The mean radius and contact density of an exciton in Haken's polaron potential, for l = 0

One particle moves in the 3D continuum with H = −½∇² + V, where V = −1/r − exp(−2r)/(2r) − exp(−4r)/(2r). Its lowest state with angular momentum l = 0 is ψ, with energy E₀. Enclose the mean radius ⟨r⟩ and the contact density 2π|ψ(0)|², using trial functions that are exp(−κr) times a polynomial of n terms. Bounds are rounded outwards. Widths are taken from the printed bounds; other table entries, intermediate steps and diagnostics use unrounded values.

The bound τ is rounded up, except where it multiplies another number. The table's energies E and the margin after “within” are rounded up too.

The exponentials are at most 1, so V ≥ −2/r, and the second l = 0 level is at least that Coulomb problem's, β = −1/2.

Take the radial trial function φ = g = exp(−7r/4). Averages over the density g²r² are [rᵏ exp(−μr)] = (343/16)(k + 2)!/(7/2 + μ)^(k + 3). Hφ = hg, with h = 3/(4r) − 49/32 − exp(−2r)/(2r) − exp(−4r)/(2r). So E = [h] = 21/16 − 49/32 − 343/968 − 343/1800 = −665287/871200 ≈ −0.76364, and [h²] ≈ 0.681107, which before rounding leaves the variance σ² ≈ 0.097954. By Temple and Eckart, φ's angle to ψ has tan θ ≤ τ = σ/(β − E) = 0.31298/0.26364 ≈ 1.1872.

A small angle alone does not bound an unbounded A. But expanding ⟨ψ|A|φ⟩ about either state shows that their means differ by at most τ(Δ + Δ_ψ), where Δ and Δ_ψ are the standard deviations of A in φ and ψ. For A = r, φ has ⟨A⟩ = 6/7 ≈ 0.8571 and ⟨A²⟩ = 48/49, so Δ = 0.4949. The gap limits ψ's spread: Aψ's excited part has the energy ½⟨A′²⟩, so Δ_ψ² ≤ ⟨A′²⟩/(2(β − E)) ≤ 1.378². So ⟨A⟩ ≤ 0.8571 + 1.187×(0.4949 + 1.378) ≈ 3.1. From below, A ≥ 0 is enough (Weinhold): ⟨A⟩ ≥ ⟨ψ|A|φ⟩²/0.8571 ≥ (0.8571 − 1.187×0.4949)²/(0.8571(1 + τ²)) ≈ 0.03521.

Schwinger's identity gives 2π|ψ(0)|² = ⟨V′⟩, so take A = V′ = 1/r² + (1/(2r²) + 1/r) exp(−2r) + (1/(2r²) + 2/r) exp(−4r), which lies between 0 and 2/r² ≤ 16T by Hardy's inequality. For l = 0, the kinetic energy T obeys T/2 − 2/r ≥ −4, so T ≤ 2(H + 4). The error δ = φ − ψ cos θ has ‖δ‖² ≤ τ²/(1 + τ²) = 0.585 and, by Temple, ⟨δ|H − E₀|δ⟩ = E − E₀ ≤ σ²/(β − E) = 0.372. So ⟨δ|T|δ⟩ ≤ 2(0.372 + 0.585×3.236) ≈ 4.6. In φ, ⟨A⟩ = 1195061/108900 ≈ 10.97, and since √⟨A⟩ is a norm, cos θ √⟨A⟩ in ψ is within 8.52 of 3.313. That gives [0, 337] for 2π|ψ(0)|².

Each row takes the round κ with the least τ, in a range set by a numerical estimate of ⟨r⟩, with round coefficients up to n = 2 and Ritz vectors beyond, all evaluated in exact rationals. The times leave out the search:
n | κ | ms | E | σ | τ | ⟨r⟩ in φ | in ψ | ⟨V′⟩ in φ | in ψ
1 | 7/4 | 0.6 | −0.763644 | 0.313 | 1.19 | 0.8571 | [0.03, 3.08] | 10.97 | [0, 337]
2 | 7/4 | 1 | −0.759892 | 0.308 | 1.19 | 0.8472 | [0.03, 3.08] | 11.25 | [0, 339]
3 | 2 | 3 | −0.789603 | 0.0488 | 0.169 | 1.015 | [0.79, 1.34] | 8.888 | [1.4, 23.2]
4 | no smaller τ found | – | – | – | – | – | – | – | –
6 | 9/4 | 8 | −0.790141 | 0.0263 | 0.0907 | 1.029 | [0.91, 1.21] | 8.812 | [4.0, 15.6]
8 | 9/4 | 15 | −0.790150 | 0.00535 | 0.0185 | 1.029 | [1.005, 1.066] | 8.816 | [7.6, 10.1]
12 | 5/2 | 31 | −0.790151 | 0.000288 | 0.000992 | 1.0292 | [1.0279, 1.0312] | 8.816 | [8.75, 8.88]

The last intervals are 0.32% and 1.5% of their middles wide. Finite differences (uncertified) give ⟨r⟩ = 1.029 and 2π|ψ(0)|² = 8.816, and the rest of the spectrum from −0.151, so β keeps 45% of the gap. The worked φ's true tan θ is 0.16, against 1.2. For ⟨r⟩, the true Δ_ψ is 0.631, against the last row's bound of 1.32. The worked φ's own value at the origin would give 10.72, and its ⟨V′⟩ is 10.97.